# What squares of pair operators can't prove: 4 electrons in 4 orbitals of formaldonitrone

Formaldonitrone (CH₃NO, SMILES C=[NH+][O-]). Bond lengths in Å: C–N 1.29; N–O 1.24. We keep 4 electrons in 4 localized RHF/def2-SVP orbitals, and freeze the other 20. Filled in the mean field: 1 = σ(N–O), 2 = π(C–N). Empty: 3 = σ*(N–O), 4 = π*(C–N–O).

H = Σ h_pq E_pq + ½ Σ (pq|rs) (E_pq E_rs − δ_qr E_ps), where E_pq = a†_p↑ a_q↑ + a†_p↓ a_q↓. It is defined by these rounded integrals, in units of 10 millihartree, with h_pq = h_qp and (pq|rs) = (qp|rs) = (rs|pq). Any others are zero.
h11 = −291, h22 = −191, h33 = −150, h44 = −157, h13 = −16, h24 = 32
(11|11) = 89, (11|22) = 44, (11|33) = 80, (11|44) = 47, (22|22) = 51, (22|33) = 43, (22|44) = 48, (33|33) = 78, (33|44) = 47, (44|44) = 49
(12|12) = 2, (13|13) = 20, (14|14) = 2, (23|23) = 2, (24|24) = 14, (34|34) = 3
(11|13) = −1, (11|24) = −14, (22|13) = 9, (22|24) = −5, (33|13) = −4, (33|24) = −13, (44|13) = 6, (44|24) = −4
(12|14) = −2, (12|23) = 2, (12|34) = −2, (13|24) = −5, (14|23) = −2, (14|34) = 1, (23|34) = −2

Proved bounds are rounded outwards, and gaps and percentages come from the printed numbers. Means, estimates and other approximate numbers below are rounded one at a time, so a list of them can miss its exact total in the last digit, and one that shows as zero may just be small.

A lower bound L on the lowest energy E of 4 electrons is proved by writing H − L as a sum of squares |A|² = A†A, plus terms that vanish for 4 electrons. Suppose that each A is a linear combination of annihilators and products of two annihilators, or is the adjoint of one. These are the D and Q conditions on the two-electron density matrix. How high can L be? It can't exceed the mean of H under any linear rule for taking means that gives 1 the mean 1, those vanishing terms the mean 0, and each such square a nonnegative mean, even if no state has those means. The aim is to build such a rule by hand, with as low an energy as possible, and then to find a square of another type that rules it out.

## How pairs couple

The mean-field determinant Φ = |2200⟩ has the energy −2·291 − 2·191 + 89 + 51 + 4·44 − 2·2 = −652. Let P_pp = a_p↓ a_p↑ and P_pq = a_q↓ a_p↑ + a_p↓ a_q↑ remove singlet pairs, and let R_pq = (√2 a_q↑ a_p↑, a_q↓ a_p↑ + a_q↑ a_p↓, √2 a_q↓ a_p↓) remove a triplet pair. Write P12 for P_pq with p = 1 and q = 2, and so on. Each of these operators with p ≠ q is √2 times a normalized one.

H moves a normalized pair from the filled orbitals i, j to the empty orbitals a, b with the amplitude (ia|jb) + (ib|ja) for a singlet and (ia|jb) − (ib|ja) for a triplet, except that each doubly occupied orbital brings a factor 1/√2. Where that factor occurs once, we use 0.7, which keeps the numbers rational and just shrinks that excitation by 1%.

| singlet from | to 33 | to 34 | to 44 |
| --- | --- | --- | --- |
| 11 | 20 | 0 | 2 |
| 12 | 0 | −7 | 0 |
| 22 | 2 | 0 | 14 |

| triplet from | to 34 |
| --- | --- |
| 12 | −3 |

## A density matrix that no state has

In a real state, each excitation with the amplitude t has to be paid for with a probability t² of being excited. But pair operators can't tell whether several excitations share the same probability. Choose some filled orbitals and as many empty ones, and let Ω be Φ with all the electrons of the first moved into the second. Match the pairs in the first set one-to-one with those in the second, singlets with singlets and triplets with triplets, and let χ be the sum of those pair excitations of Φ, each with the sign that lowers the energy. Then take means with
ρ = (|Φ⟩⟨Φ| + t |χ⟩⟨Φ| + t |Φ⟩⟨χ| + t² |Ω⟩⟨Ω|)/(1 + t²).
With two or more orbitals in each set, this isn't a positive operator. But if A removes two electrons, with the vectors of coefficients x on the chosen filled pairs and y on the chosen empty ones, then |AΦ| ≥ |x|, |AΩ| ≥ |y| and |⟨Aχ|AΦ⟩| ≤ |x||y|. So the mean of |A|² is at least (|x| − t|y|)²/(1 + t²) ≥ 0. The same holds if A adds two, with x and y exchanged, and operators that add or remove one electron don't see χ at all. With v = −⟨χ|H|Φ⟩, which is the sum of the sizes of the matched amplitudes with each triplet counted three times, and Δ for the energy of Ω above Φ, the mean of H lies (2tv − t²Δ)/(1 + t²) below that in Φ. The best t makes this √(Δ²/4 + v²) − Δ/2. Of the choices that empty just one orbital, the table has only the main ones.

| emptied | filled | v for the best matching | Δ | lowering |
| --- | --- | --- | --- | --- |
| 1 | 3 | 20 | 267 | 1.49 |
| 2 | 4 | 14 | 78 | 2.44 |
| 12 | 34 | 20 + 7 + 14 + 3·3 = 50 | 347 | 7.06 |

The best choice has Ω = |0022⟩ and
χ = (−P33†P11 + 0.5 P34†P12 − P44†P22 + 0.5 R34†·R12) Φ.
The best t is the unrounded lowering divided by v, so take t = 0.14. The mean of H is then −652 − 7.1988/1.0196 ≤ −659.06, and no proof from these squares can give a higher L.

For comparison, diagonalizing gives E ≈ −656.27, and solving the semidefinite program shows that the best such proof gives L ≈ −660.23 (both computed, not proved). So the true correlation energy is about 4.27, these squares allow 8.23, and ρ accounts for 70% of the difference.

## Looking for a square that it makes negative

The flaw in ρ is that one rare event, Ω, supports many excitations at once. An operator that undoes one electron's excitation can see that, because it meets every pair excitation that this electron is part of. So try squares of A + Σ c B, where A is E_ia, or the spin vector S_ia = ½ a_i† σ a_a with σ the Pauli matrices, and each B is an excitation E_bj or S_bj. Here i and j are among the orbitals that Ω empties, and a and b among those that it fills. Leaving out the factor 1/(1 + t²), the mean of |E_ia|² is 2t², from Ω, that of |E_bj|² is 2, from Φ, and that of E_ia†E_bj is t m, where m = ⟨χ|E_ai E_bj|Φ⟩. Different B have no cross terms. The best coefficients are therefore c = −t m/2, and leave (2 − Σ m²/2) t². For spin vectors, with m = ⟨χ|S_ai·S_bj|Φ⟩, each 2 becomes 1.5.

| A | m | lowest mean, divided by t² |
| --- | --- | --- |
| E13 | −2 with E31, 4 with E42 | −8.00 |
| E24 | 4 with E31, −2 with E42 | −8.00 |

The lowest mean is exactly zero for the other choices of A, which are E14, E23, S13, S14, S23 and S24.

So ρ fails the G condition. Take the square |E13 + 0.14 E31 − 0.28 E42|². Its values in Φ, between Φ and χ, and in Ω are 0.196, −1.4 and 2, so its mean is
(0.196 − 2.8 t + 2 t²)/(1 + t²) ≈ −0.15.
A square can't have a negative mean in any state, so no state, pure or mixed, has the one- and two-electron density matrices of ρ.

## What such squares add to the proof

A square can raise L only if it is negative under every rule that reaches L, and it stays useful in a tight proof only if it is nearly zero in the true ground state. These can pull apart, so beside each of the most negative ones, up to five in all, try the same operators with the coefficients that make it smallest in the ground state. The last column is the rise in the best L when that one square is allowed too (computed, not proved).

| operator to square | mean with ρ | mean in the ground state | rise in L |
| --- | --- | --- | --- |
| E13 + 0.14 E31 − 0.28 E42 | −0.154 | 0.131 | 0.20 |
| E13 + 0.07 E31 − 0.03 E42 | −0.022 | 0.000 | 1.34 |
| E24 − 0.28 E31 + 0.14 E42 | −0.154 | 0.128 | 0.20 |
| E24 − 0.03 E31 + 0.17 E42 | −0.029 | 0.001 | 1.20 |

## Result

It is proved that squares of pair operators alone can't give a bound above −659.06 for this Hamiltonian, which is about 28 millihartree below the computed E. With all the squares in the last table they would give about −657.91, and with every square of a one-electron operator (the full G condition) about −656.43.

# The same method for one C–N π bond and one N–O σ bond of formaldonitrone with its N–O bond stretched to 1.45 Å

Formaldonitrone (CH₃NO, SMILES C=[NH+][O-]), with its N–O bond stretched from 1.24 to 1.45 Å. Bond lengths in Å: C–N 1.29. We keep 4 electrons in 4 localized RHF/def2-SVP orbitals, and freeze the other 20. Filled in the mean field: 1 = σ(N–O), 2 = π(C–N). Empty: 3 = σ*(N–O), 4 = π*(C–N).

H = Σ h_pq E_pq + ½ Σ (pq|rs) (E_pq E_rs − δ_qr E_ps), where E_pq = a†_p↑ a_q↑ + a†_p↓ a_q↓. It is defined by these rounded integrals, in units of 10 millihartree, with h_pq = h_qp and (pq|rs) = (qp|rs) = (rs|pq). Any others are zero.
h11 = −249, h22 = −191, h33 = −148, h44 = −152, h13 = −25, h24 = 32
(11|11) = 76, (11|22) = 45, (11|33) = 68, (11|44) = 43, (22|22) = 52, (22|33) = 39, (22|44) = 49, (33|33) = 73, (33|44) = 39, (44|44) = 51
(12|12) = 2, (13|13) = 19, (14|14) = 2, (23|23) = 1, (24|24) = 15, (34|34) = 2
(11|13) = 5, (11|24) = −14, (22|13) = 11, (22|24) = −6, (33|13) = −7, (33|24) = −11, (44|13) = 9, (44|24) = −1
(12|14) = −2, (12|23) = 2, (12|34) = −2, (13|24) = −5, (14|23) = −2, (14|34) = 2, (23|34) = −1

A lower bound L on the lowest energy E of 4 electrons is proved by writing H − L as a sum of squares |A|² = A†A, plus terms that vanish for 4 electrons. Suppose that each A is a linear combination of annihilators and products of two annihilators, or is the adjoint of one.

## How pairs couple

The mean-field determinant Φ = |2200⟩ has the energy −2·249 − 2·191 + 76 + 52 + 4·45 − 2·2 = −576.

| singlet from | to 33 | to 34 | to 44 |
| --- | --- | --- | --- |
| 11 | 19 | 0 | 2 |
| 12 | 0 | −7 | 0 |
| 22 | 1 | 0 | 15 |

| triplet from | to 34 |
| --- | --- |
| 12 | −3 |

## A density matrix that no state has

Of the choices that empty just one orbital, the table has only the main ones.

| emptied | filled | v for the best matching | Δ | lowering |
| --- | --- | --- | --- | --- |
| 1 | 3 | 19 | 177 | 2.02 |
| 2 | 4 | 15 | 69 | 3.12 |
| 12 | 34 | 19 + 7 + 15 + 3·3 = 50 | 252 | 9.56 |

The best choice has Ω = |0022⟩ and
χ = (−P33†P11 + 0.5 P34†P12 − P44†P22 + 0.5 R34†·R12) Φ.
The best t is the unrounded lowering divided by v, so take t = 0.19. The mean of H is then −576 − 9.9028/1.0361 ≤ −585.55, and no proof from these squares can give a higher L.

For comparison, diagonalizing gives E ≈ −581.63, and solving the semidefinite program shows that the best such proof gives L ≈ −586.86 (both computed, not proved). So the true correlation energy is about 5.63, these squares allow 10.86, and ρ accounts for 75% of the difference.

## Looking for a square that it makes negative

| A | m | lowest mean, divided by t² |
| --- | --- | --- |
| E13 | −2 with E31, 4 with E42 | −8.00 |
| E24 | 4 with E31, −2 with E42 | −8.00 |

The lowest mean is exactly zero for the other choices of A, which are E14, E23, S13, S14, S23 and S24.

So ρ fails the G condition. Take the square |E13 + 0.19 E31 − 0.38 E42|². Its values in Φ, between Φ and χ, and in Ω are 0.361, −1.9 and 2, so its mean is
(0.361 − 3.8 t + 2 t²)/(1 + t²) ≈ −0.28.
A square can't have a negative mean in any state, so no state, pure or mixed, has the one- and two-electron density matrices of ρ.

## What such squares add to the proof

The last column is the rise in the best L when that one square is allowed too (computed, not proved).

| operator to square | mean with ρ | mean in the ground state | rise in L |
| --- | --- | --- | --- |
| E13 + 0.19 E31 − 0.38 E42 | −0.279 | 0.241 | 0.36 |
| E13 + 0.11 E31 − 0.04 E42 | −0.043 | 0.001 | 1.28 |
| E24 − 0.38 E31 + 0.19 E42 | −0.279 | 0.238 | 0.37 |
| E24 − 0.03 E31 + 0.21 E42 | −0.042 | 0.002 | 1.13 |

## Result

It is proved that squares of pair operators alone can't give a bound above −585.55 for this Hamiltonian, which is about 39 millihartree below the computed E. With all the squares in the last table they would give about −584.39, and with every square of a one-electron operator (the full G condition) about −581.85.

# The same method for 6 electrons in 5 orbitals of the anion [CH2-]N=C=O

The anion C₂H₂NO⁻ (SMILES [CH2-]N=C=O, with its heavy atoms numbered from the left). Its heavy atoms lie in the xy plane. Bond lengths in Å: N–C3 1.18; C3–O 1.21. We keep 6 electrons in 5 localized RHF/6-31G orbitals, and freeze the other 24. Filled in the mean field: 1 = π(N–C3), 2 = πz(N–C3), 3 = sp(C1). Empty: 4 = π*(N–C3), 5 = πz*(N–C3–O).

H = Σ h_pq E_pq + ½ Σ (pq|rs) (E_pq E_rs − δ_qr E_ps), where E_pq = a†_p↑ a_q↑ + a†_p↓ a_q↓. It is defined by these rounded integrals, in units of 10 millihartree, with h_pq = h_qp and (pq|rs) = (qp|rs) = (rs|pq). Any others are zero.
h11 = −240, h22 = −242, h33 = −176, h44 = −172, h55 = −168, h13 = −12, h14 = −28, h25 = −27, h34 = −6
(11|11) = 55, (11|22) = 51, (11|33) = 27, (11|44) = 49, (11|55) = 45, (22|22) = 56, (22|33) = 28, (22|44) = 45, (22|55) = 48, (33|33) = 57, (33|44) = 27, (33|55) = 24, (44|44) = 50, (44|55) = 47, (55|55) = 52
(12|12) = 3, (13|13) = 1, (14|14) = 14, (15|15) = 2, (24|24) = 1, (25|25) = 13, (34|34) = 4, (45|45) = 2
(11|14) = 7, (11|25) = 6, (11|34) = 5, (22|13) = 1, (22|14) = 7, (22|25) = 8, (22|34) = 4, (33|13) = 2, (33|14) = 3, (33|25) = 4, (33|34) = −8, (44|13) = −1, (44|14) = −1, (44|34) = 5, (55|13) = −1, (55|14) = −2, (55|25) = −2, (55|34) = 6
(12|15) = 1, (12|24) = 1, (12|45) = 2, (13|14) = 3, (13|25) = 3, (13|34) = −1, (14|25) = 10, (14|34) = −2, (15|24) = 1, (25|34) = −2

A lower bound L on the lowest energy E of 6 electrons is proved by writing H − L as a sum of squares |A|² = A†A, plus terms that vanish for 6 electrons. Suppose that each A is a linear combination of annihilators and products of two annihilators, or is the adjoint of one.

## How pairs couple

The mean-field determinant Φ = |22200⟩ has the energy −2·240 − 2·242 − 2·176 + 55 + 56 + 57 + 4·51 + 4·27 + 4·28 − 2·3 − 2·1 = −732.

| singlet from | to 44 | to 45 | to 55 |
| --- | --- | --- | --- |
| 11 | 14 | 0 | 2 |
| 12 | 0 | 11 | 0 |
| 13 | −2.8 | 0 | 0 |
| 22 | 1 | 0 | 13 |
| 23 | 0 | −2 | 0 |
| 33 | 4 | 0 | 0 |

| triplet from | to 45 |
| --- | --- |
| 12 | 9 |
| 13 | 0 |
| 23 | 2 |

## A density matrix that no state has

Of the choices that empty just one orbital, the table has only the main ones.

| emptied | filled | v for the best matching | Δ | lowering |
| --- | --- | --- | --- | --- |
| 1 | 4 | 14 | 105 | 1.83 |
| 2 | 5 | 13 | 106 | 1.57 |
| 12 | 45 | 14 + 11 + 13 + 3·9 = 65 | 239 | 16.53 |
| 13 | 45 | 14 | 254 | 0.77 |
| 23 | 45 | 13 + 2 + 4 + 3·2 = 25 | 257 | 2.41 |

The best choice has Ω = |00222⟩ and
χ = (−P44†P11 − 0.5 P45†P12 − P55†P22 − 0.5 R45†·R12) Φ.
The best t is the unrounded lowering divided by v, so take t = 0.25. The mean of H is then −732 − 17.5625/1.0625 ≤ −748.52, and no proof from these squares can give a higher L.

For comparison, diagonalizing gives E ≈ −737.92, and solving the semidefinite program shows that the best such proof gives L ≈ −751.96 (both computed, not proved). So the true correlation energy is about 5.92, these squares allow 19.96, and ρ accounts for 75% of the difference.

## Looking for a square that it makes negative

| A | m | lowest mean, divided by t² |
| --- | --- | --- |
| E14 | −2 with E41, −4 with E52 | −8.00 |
| E25 | −4 with E41, −2 with E52 | −8.00 |

The lowest mean is exactly zero for the other choices of A, which are E15, E24, S14, S15, S24 and S25.

So ρ fails the G condition. Take the square |E14 + 0.25 E41 + 0.5 E52|². Its values in Φ, between Φ and χ, and in Ω are 0.625, −2.5 and 2, so its mean is
(0.625 − 5 t + 2 t²)/(1 + t²) ≈ −0.47.
A square can't have a negative mean in any state, so no state, pure or mixed, has the one- and two-electron density matrices of ρ.

## What such squares add to the proof

The last column is the rise in the best L when that one square is allowed too (computed, not proved).

| operator to square | mean with ρ | mean in the ground state | rise in L |
| --- | --- | --- | --- |
| E14 + 0.25 E41 + 0.5 E52 | −0.471 | 0.336 | 3.78 |
| E14 + 0.11 E41 + 0.12 E52 | −0.162 | 0.006 | 3.52 |
| E25 + 0.5 E41 + 0.25 E52 | −0.471 | 0.341 | 3.27 |
| E25 + 0.12 E41 + 0.1 E52 | −0.156 | 0.010 | 0.99 |

## Result

It is proved that squares of pair operators alone can't give a bound above −748.52 for this Hamiltonian, which is about 106 millihartree below the computed E. With all the squares in the last table they would give about −746.34, and with every square of a one-electron operator (the full G condition) about −738.08.

# The same method for 6 electrons in 5 orbitals of hydrazoic acid

Hydrazoic acid (HN₃, SMILES N=[N+]=[N-], with its heavy atoms numbered from the left). It lies in the xy plane. Bond lengths in Å: N1–N2 1.19; N2–N3 1.12. We keep 6 electrons in 5 localized RHF/cc-pVDZ orbitals, and freeze the other 16. Filled in the mean field: 1 = σ(N1–N2), 2 = π(N2–N3), 3 = πz(N1–N2). Empty: 4 = π*(N2–N3), 5 = σ*(N1–N2).

H = Σ h_pq E_pq + ½ Σ (pq|rs) (E_pq E_rs − δ_qr E_ps), where E_pq = a†_p↑ a_q↑ + a†_p↓ a_q↓. It is defined by these rounded integrals, in millihartree, with h_pq = h_qp and (pq|rs) = (qp|rs) = (rs|pq). Any others are zero.
h11 = −4211, h22 = −2842, h33 = −2849, h44 = −2374, h55 = −2568, h12 = −35, h14 = −37, h15 = 100, h24 = −455, h25 = −14, h45 = −13
(11|11) = 890, (11|22) = 478, (11|33) = 583, (11|44) = 485, (11|55) = 802, (22|22) = 580, (22|33) = 347, (22|44) = 554, (22|55) = 447, (33|33) = 565, (33|44) = 368, (33|55) = 598, (44|44) = 568, (44|55) = 467, (55|55) = 808
(12|12) = 30, (13|13) = 63, (14|14) = 28, (15|15) = 178, (23|23) = 4, (24|24) = 158, (25|25) = 18, (34|34) = 7, (35|35) = 35, (45|45) = 28
(11|12) = 5, (11|14) = 15, (11|15) = −34, (11|24) = 155, (11|25) = 9, (11|45) = −14, (22|12) = −2, (22|15) = −98, (22|24) = 32, (22|25) = −7, (22|45) = −11, (33|12) = 7, (33|14) = 8, (33|15) = 65, (33|24) = 70, (33|25) = 7, (33|45) = −4, (44|12) = 2, (44|14) = 2, (44|15) = −78, (44|24) = 2, (44|25) = −6, (44|45) = −12, (55|12) = 9, (55|14) = 14, (55|15) = 23, (55|24) = 139, (55|25) = 8, (55|45) = −12
(12|14) = 26, (12|15) = 8, (12|24) = −4, (12|25) = −19, (12|45) = −26, (13|23) = 1, (13|34) = −1, (13|35) = 19, (14|15) = 1, (14|24) = 2, (14|25) = −20, (14|45) = −22, (15|24) = −50, (15|25) = 6, (15|45) = 7, (23|34) = 1, (23|35) = 1, (24|25) = 2, (24|45) = −5, (25|45) = 18, (34|35) = −2

A lower bound L on the lowest energy E of 6 electrons is proved by writing H − L as a sum of squares |A|² = A†A, plus terms that vanish for 6 electrons. Suppose that each A is a linear combination of annihilators and products of two annihilators, or is the adjoint of one.

## How pairs couple

The mean-field determinant Φ = |22200⟩ has the energy −2·4211 − 2·2842 − 2·2849 + 890 + 580 + 565 + 4·478 + 4·583 + 4·347 − 2·30 − 2·63 − 2·4 = −12331.

| singlet from | to 44 | to 45 | to 55 |
| --- | --- | --- | --- |
| 11 | 28 | 1.4 | 178 |
| 12 | 2.8 | −70 | 8.4 |
| 13 | 0 | 0 | 0 |
| 22 | 158 | 2.8 | 18 |
| 23 | 0 | 0 | 0 |
| 33 | 7 | −2.8 | 35 |

| triplet from | to 45 |
| --- | --- |
| 12 | 30 |
| 13 | 0 |
| 23 | 0 |

## A density matrix that no state has

Of the choices that empty just one orbital, the table has only the main ones.

| emptied | filled | v for the best matching | Δ | lowering |
| --- | --- | --- | --- | --- |
| 1 | 5 | 178 | 3220 | 9.8 |
| 2 | 4 | 158 | 1034 | 23.6 |
| 12 | 45 | 178 + 70 + 158 + 3·30 = 496 | 4282 | 56.7 |
| 13 | 45 | 178 + 7 = 185 | 4183 | 8.2 |
| 23 | 45 | 158 + 35 = 193 | 2839 | 13.1 |

The best choice has Ω = |00222⟩ and
χ = (−P55†P11 + 0.5 P45†P12 − P44†P22 − 0.5 R45†·R12) Φ.
The best t is the unrounded lowering divided by v, so take t = 0.11. The mean of H is then −12331 − 57.3078/1.0121 ≤ −12387.6, and no proof from these squares can give a higher L.

For comparison, diagonalizing gives E ≈ −12368.3, and solving the semidefinite program shows that the best such proof gives L ≈ −12399.6 (both computed, not proved). So the true correlation energy is about 37.3, these squares allow 68.6, and ρ accounts for 62% of the difference.

## Looking for a square that it makes negative

| A | m | lowest mean, divided by t² |
| --- | --- | --- |
| E15 | −2 with E51, 4 with E42 | −8.00 |
| E24 | 4 with E51, −2 with E42 | −8.00 |

The lowest mean is exactly zero for the other choices of A, which are E14, E25, S14, S15, S24 and S25.

So ρ fails the G condition. Take the square |E15 + 0.11 E51 − 0.22 E42|². Its values in Φ, between Φ and χ, and in Ω are 0.121, −1.1 and 2, so its mean is
(0.121 − 2.2 t + 2 t²)/(1 + t²) ≈ −0.096.
A square can't have a negative mean in any state, so no state, pure or mixed, has the one- and two-electron density matrices of ρ.

## What such squares add to the proof

The last column is the rise in the best L when that one square is allowed too (computed, not proved).

| operator to square | mean with ρ | mean in the ground state | rise in L |
| --- | --- | --- | --- |
| E15 + 0.11 E51 − 0.22 E42 | −0.096 | 0.079 | 1.8 |
| E15 + 0.05 E51 − 0.03 E42 | −0.017 | 0.000 | 8.3 |
| E24 − 0.22 E51 + 0.11 E42 | −0.096 | 0.078 | 1.8 |
| E24 − 0.03 E51 + 0.15 E42 | −0.021 | 0.000 | 8.8 |

## Result

It is proved that squares of pair operators alone can't give a bound above −12387.6 for this Hamiltonian, which is about 19 millihartree below the computed E. With all the squares in the last table they would give about −12382.7, and with every square of a one-electron operator (the full G condition) about −12369.9.

# The same method for one S–F σ bond and two lone pairs of sulfur difluoride

Sulfur difluoride (F₂S, SMILES FSF, with its heavy atoms numbered from the left). Bond lengths in Å: F1–S 1.63. We keep 6 electrons in 6 localized RHF/6-31G orbitals, and freeze the other 28. Filled in the mean field: 1 = σ(F1–S), 2 = s(S), 3 = p(S). Empty: 4 = σ*(F1–S), 5 = outer p(S), 6 = outer s(S). Outer orbitals lie beyond the valence shells. Only the repulsion integrals that round to at least 20 millihartree in size are kept, and the mean field of the others is included in h.

H = Σ h_pq E_pq + ½ Σ (pq|rs) (E_pq E_rs − δ_qr E_ps), where E_pq = a†_p↑ a_q↑ + a†_p↓ a_q↓. It is defined by these rounded integrals, in units of 10 millihartree, with h_pq = h_qp and (pq|rs) = (qp|rs) = (rs|pq). Any others are zero.
h11 = −327, h22 = −301, h33 = −260, h44 = −239, h55 = −147, h66 = −155, h12 = −21, h14 = 8, h16 = 2, h24 = 12, h26 = 33, h35 = 40, h46 = 8
(11|11) = 80, (11|22) = 36, (11|33) = 37, (11|44) = 57, (11|55) = 29, (11|66) = 29, (22|22) = 58, (22|33) = 49, (22|44) = 42, (22|55) = 36, (22|66) = 40, (33|33) = 50, (33|44) = 40, (33|55) = 37, (33|66) = 35, (44|44) = 49, (44|55) = 31, (44|66) = 32, (55|55) = 31, (55|66) = 29, (66|66) = 33
(12|12) = 2, (14|14) = 16, (23|23) = 10, (24|24) = 6, (25|25) = 2, (26|26) = 6, (34|34) = 3, (35|35) = 6, (36|36) = 2, (46|46) = 2, (56|56) = 5
(11|12) = 3, (11|14) = 16, (11|16) = −2, (11|24) = −8, (11|26) = −3, (11|35) = −6, (11|46) = −7, (22|14) = −8, (22|24) = 3, (22|26) = −11, (22|35) = −11, (33|14) = −7, (33|26) = −7, (33|35) = −10, (33|46) = −2, (44|14) = 5, (44|24) = −3, (44|26) = −6, (44|35) = −7, (44|46) = −4, (55|14) = −4, (55|26) = −4, (55|35) = −4, (66|14) = −4, (66|24) = 2, (66|26) = −4, (66|35) = −4
(12|24) = −3, (13|34) = −2, (14|16) = −2, (14|24) = −2, (14|26) = 2, (14|35) = 3, (14|46) = −3, (23|25) = −3, (23|34) = −2, (23|56) = 6, (26|35) = 4

A lower bound L on the lowest energy E of 6 electrons is proved by writing H − L as a sum of squares |A|² = A†A, plus terms that vanish for 6 electrons. Suppose that each A is a linear combination of annihilators and products of two annihilators, or is the adjoint of one.

## How pairs couple

The mean-field determinant Φ = |222000⟩ has the energy −2·327 − 2·301 − 2·260 + 80 + 58 + 50 + 4·36 + 4·37 + 4·49 − 2·2 − 2·10 = −1124.

| singlet from | to 44 | to 45 | to 46 | to 55 | to 56 | to 66 |
| --- | --- | --- | --- | --- | --- | --- |
| 11 | 16 | 0 | −2.8 | 0 | 0 | 0 |
| 12 | −2.8 | 0 | 2 | 0 | 0 | 0 |
| 13 | 0 | 3 | 0 | 0 | 0 | 0 |
| 22 | 6 | 0 | 0 | 2 | 0 | 6 |
| 23 | 0 | 0 | 0 | 0 | 4 | 0 |
| 33 | 3 | 0 | 0 | 6 | 0 | 2 |

| triplet from | to 45 | to 46 | to 56 |
| --- | --- | --- | --- |
| 12 | 0 | 2 | 0 |
| 13 | 3 | 0 | 0 |
| 23 | 0 | 0 | −4 |

## A density matrix that no state has

Of the choices that empty just one orbital, the table has only the main ones.

| emptied | filled | v for the best matching | Δ | lowering |
| --- | --- | --- | --- | --- |
| 1 | 4 | 16 | 167 | 1.52 |
| 12 | 45 | 16 + 2 = 18 | 376 | 0.86 |
| 12 | 46 | 16 + 2 + 6 + 3·2 = 30 | 362 | 2.47 |
| 12 | 56 | 6 | 492 | 0.07 |
| 13 | 45 | 16 + 3 + 6 + 3·3 = 34 | 308 | 3.71 |
| 13 | 46 | 16 + 2 = 18 | 302 | 1.07 |
| 13 | 56 | 6 | 434 | 0.08 |
| 23 | 45 | 6 + 6 = 12 | 294 | 0.49 |
| 23 | 46 | 6 + 3 = 9 | 280 | 0.29 |
| 23 | 56 | 6 + 4 + 6 + 3·4 = 28 | 348 | 2.24 |
| 123 | 456 | 16 + 2 + 3 + 6 + 4 + 6 + 3·2 + 3·3 + 3·4 = 64 | 509 | 7.92 |

The best choice has Ω = |000222⟩ and
χ = (−P44†P11 − 0.5 P46†P12 − 0.5 P45†P13 − P66†P22 − 0.5 P56†P23 − P55†P33 − 0.5 R46†·R12 − 0.5 R45†·R13 + 0.5 R56†·R23) Φ.
The best t is the unrounded lowering divided by v, so take t = 0.12. The mean of H is then −1124 − 8.0304/1.0144 ≤ −1131.91, and no proof from these squares can give a higher L.

For comparison, diagonalizing gives E ≈ −1127.42, and solving the semidefinite program shows that the best such proof gives L ≈ −1134.13 (both computed, not proved). So the true correlation energy is about 3.42, these squares allow 10.13, and ρ accounts for 67% of the difference.

## Looking for a square that it makes negative

| A | m | lowest mean, divided by t² |
| --- | --- | --- |
| E14 | −2 with E41, −4 with E62, −4 with E53 | −16.00 |
| E26 | −4 with E41, −2 with E62, −4 with E53 | −16.00 |
| E35 | −4 with E41, −4 with E62, −2 with E53 | −16.00 |

The lowest mean is exactly zero for the other choices of A, which are E15, E16, E24, E25, E34, E36, S14, S15, S16, S24, S25, S26, S34, S35 and S36.

So ρ fails the G condition. Take the square |E14 + 0.12 E41 + 0.24 E62 + 0.24 E53|². Its values in Φ, between Φ and χ, and in Ω are 0.2592, −2.16 and 2, so its mean is
(0.2592 − 4.32 t + 2 t²)/(1 + t²) ≈ −0.23.
A square can't have a negative mean in any state, so no state, pure or mixed, has the one- and two-electron density matrices of ρ.

## What such squares add to the proof

The last column is the rise in the best L when that one square is allowed too (computed, not proved).

| operator to square | mean with ρ | mean in the ground state | rise in L |
| --- | --- | --- | --- |
| E14 + 0.12 E41 + 0.24 E62 + 0.24 E53 | −0.227 | 0.192 | 0.54 |
| E14 + 0.1 E41 + 0.02 E62 + 0.03 E53 | −0.044 | 0.003 | 1.34 |
| E26 + 0.24 E41 + 0.12 E62 + 0.24 E53 | −0.227 | 0.193 | 0.91 |
| E26 + 0.02 E41 + 0.03 E62 + 0.04 E53 | −0.037 | 0.001 | 0.60 |
| E35 + 0.24 E41 + 0.24 E62 + 0.12 E53 | −0.227 | 0.177 | 1.42 |
| E35 + 0.03 E41 + 0.04 E62 + 0.04 E53 | −0.049 | 0.002 | 0.49 |

## Result

It is proved that squares of pair operators alone can't give a bound above −1131.91 for this Hamiltonian, which is about 45 millihartree below the computed E. With all the squares in the last table they would give about −1131.31, and with every square of a one-electron operator (the full G condition) about −1127.58.